Bounds on H₆⁴⁺ (triangle with its midpoints, R = 2 bohr) carried over from other molecules

Two electrons move in the continuum around fixed nuclei: H(1), H(2) and H(3) form an equilateral triangle of side 2R, and H(4), H(5) and H(6) are the midpoints of the sides opposite them, in that order, where R = 2. In atomic units Ĥ = h₁ + h₂ + 1/r₁₂, with h = −∇²/2 − 1/r_H(1) − 1/r_H(2) − 1/r_H(3) − 1/r_H(4) − 1/r_H(5) − 1/r_H(6). Energies omit the nuclear repulsion, 9·1/2 + 3·1/3.464 + 3·1/4 ≈ 6.116. The point group is D3h, with H(1) at (2.31, 0, 0) and H(4) at (−1.15, 0, 0) and the others placed by symmetry. How well do certified results for other charges and sizes bound the energy E of its lowest singlet and triplet, with no new integral?

Bounds are rounded outwards (lower ones down, upper ones up), with L/κ and its weighted sum rounded down and the cost of missing charge up. Percentages come from the printed numbers.

Let another molecule have the certified lower bound L, and fit on some of these centres when enlarged κ times. Scaling gives κT − ΣZ/r + 1/r₁₂ ≥ L/κ with its charges Z, where T is the kinetic energy. Averaging over equivalent placings shares those charges out. From a library of solved molecules of comparable charge and size, a linear program picks some, with weights w that use no more repulsion than Ĥ has (Σw ≤ 1), and leave a share t = 1 − Σwκ ≥ 0 of T. If charges totalling z are missing once w is rounded down, they and tT are bounded like a hydrogenic atom, which costs z²/t for singlets and 5z²/(8t) for triplets. Then E is at least Σ wL/κ less that cost. Each row names a molecule, its charges and the centres that it is put on, and κ is the first two centres' distance here over that in the molecule (rounded up if irrational).

singlets of diatomics | L | κ | Z at H(1) | Z at H(4) | L/κ | w
Li₂⁴⁺ (3, 3) on H(1), H(5) | −10.670 | 2/3 = 2/3 | 1 | 1 | −16.005 | 0.105
Be₂⁶⁺ (4, 4) on H(1), H(4) | −18.805 | 3.464102/2.5 ≈ 1.38565 | 4/3 | 4/3 | −13.572 | 0.671
weighted sum |  | 0.99977115 | 2999/3000 | 2999/3000 | −10.7874 | 0.776

With z = 3·1/3000 + 3·1/3000 and t = 0.00022885, E ≥ −10.7874 − 0.0175 = −10.8049.

singlets of up to five centres | L | κ | Z at H(1) | Z at H(4) | L/κ | w
H₅³⁺ (1, 1, 1, 1, 1) on H(4), H(2), H(6), H(5), H(3) | −3.442 | 2/3 = 2/3 | 2/3 | 1 | −5.163 | 0.5
He₂H₃⁵⁺ (1, 2, 1, 1, 2) on H(4), H(2), H(6), H(5), H(3) | −8.889 | 2/1.5 = 4/3 | 4/3 | 1 | −6.667 | 0.5
weighted sum |  | 1 | 1 | 1 | −5.9150 | 1

No charge is missing, so E ≥ −5.9150.

singlets of up to six centres | L | κ | Z at H(1) | Z at H(4) | L/κ | w
HeH₅⁵⁺ (2, 1, 1, 1, 1, 1) on H(1), H(2), H(3), H(4), H(5), H(6) | −6.981 | 4/4 = 1 | 4/3 | 1 | −6.981 | 0.5
H₅³⁺ (1, 1, 1, 1, 1) on H(4), H(2), H(6), H(5), H(3) | −4.669 | 2/2 = 1 | 2/3 | 1 | −4.669 | 0.5
weighted sum |  | 1 | 1 | 1 | −5.8250 | 1

No charge is missing, so E ≥ −5.8250. From above, the library's best singlet trial function for this shape, that of HeH₅⁵⁺ (1, 1, 1, 2, 1, 1) on H(1), H(2), H(3), H(4), H(5), H(6), with κ = 1, has T ≤ 2.738, 1/r₁₂ ≤ 0.850 and Σ1/r ≥ 0.663 at H(1), 0.994 at H(2)/H(3), 3.101 at H(4) and 1.194 at H(5)/H(6), so E ≤ 2.738 + (0.850 − 0.663 − 2·0.994 − 3.101 − 2·1.194) ≤ −4.552.

triplets of diatomics | L | κ | Z at H(1) | Z at H(4) | L/κ | w
Li₂⁴⁺ (3, 3) on H(1), H(5) | −10.670 | 2/3 = 2/3 | 1 | 1 | −16.005 | 0.105
Be₂⁶⁺ (4, 4) on H(1), H(4) | −18.805 | 3.464102/2.5 ≈ 1.38565 | 4/3 | 4/3 | −13.572 | 0.671
weighted sum |  | 0.99977115 | 2999/3000 | 2999/3000 | −10.7874 | 0.776

With z = 3·1/3000 + 3·1/3000 and t = 0.00022885, E ≥ −10.7874 − 0.0110 = −10.7984.

triplets of up to five centres | L | κ | Z at H(1) | Z at H(4) | L/κ | w
H₅³⁺ (1, 1, 1, 1, 1) on H(4), H(2), H(6), H(5), H(3) | −3.305 | 2/3 = 2/3 | 2/3 | 1 | −4.958 | 0.5
He₂H₃⁵⁺ (1, 2, 1, 1, 2) on H(4), H(2), H(6), H(5), H(3) | −8.753 | 2/1.5 = 4/3 | 4/3 | 1 | −6.565 | 0.5
weighted sum |  | 1 | 1 | 1 | −5.7615 | 1

No charge is missing, so E ≥ −5.7615.

triplets of up to six centres | L | κ | Z at H(1) | Z at H(4) | L/κ | w
HeH₅⁵⁺ (2, 1, 1, 1, 1, 1) on H(1), H(2), H(3), H(4), H(5), H(6) | −6.809 | 4/4 = 1 | 4/3 | 1 | −6.809 | 0.5
H₅³⁺ (1, 1, 1, 1, 1) on H(4), H(2), H(6), H(5), H(3) | −4.358 | 2/2 = 1 | 2/3 | 1 | −4.358 | 0.5
weighted sum |  | 1 | 1 | 1 | −5.5835 | 1

No charge is missing, so E ≥ −5.5835. From above, the library's best triplet trial function for this shape, that of HeH₅⁵⁺ (1, 1, 1, 2, 1, 1) on H(1), H(2), H(3), H(4), H(5), H(6), with κ = 1, has T ≤ 2.977, 1/r₁₂ ≤ 0.473 and Σ1/r ≥ 0.923 at H(1), 0.875 at H(2)/H(3), 2.546 at H(4) and 1.393 at H(5)/H(6), so E ≤ 2.977 + (0.473 − 0.923 − 2·0.875 − 2.546 − 2·1.393) ≤ −4.555.

Solving this system directly shows the losses. In brackets is each bound's distance from the direct upper bound, relative to the ionization energy (the ion's ground energy, from a separate trial function, less this level's upper bound: −3.040 + 5.475 = 2.435 for ¹A₁′, −3.040 + 5.092 = 2.052 for ³E′):

spin | direct enclosure | direct, without electron repulsion | carried lower bounds | carried upper bound
singlet | [−5.4751744, −5.4751406] | −6.0804 (25%) | −10.8049 (219%), −5.9150 (18%), −5.8250 (14%) | −4.552 (38%)
triplet | [−5.093247, −5.092977] | −5.5094 (20%) | −10.7984 (278%), −5.7615 (33%), −5.5835 (24%) | −4.555 (26%)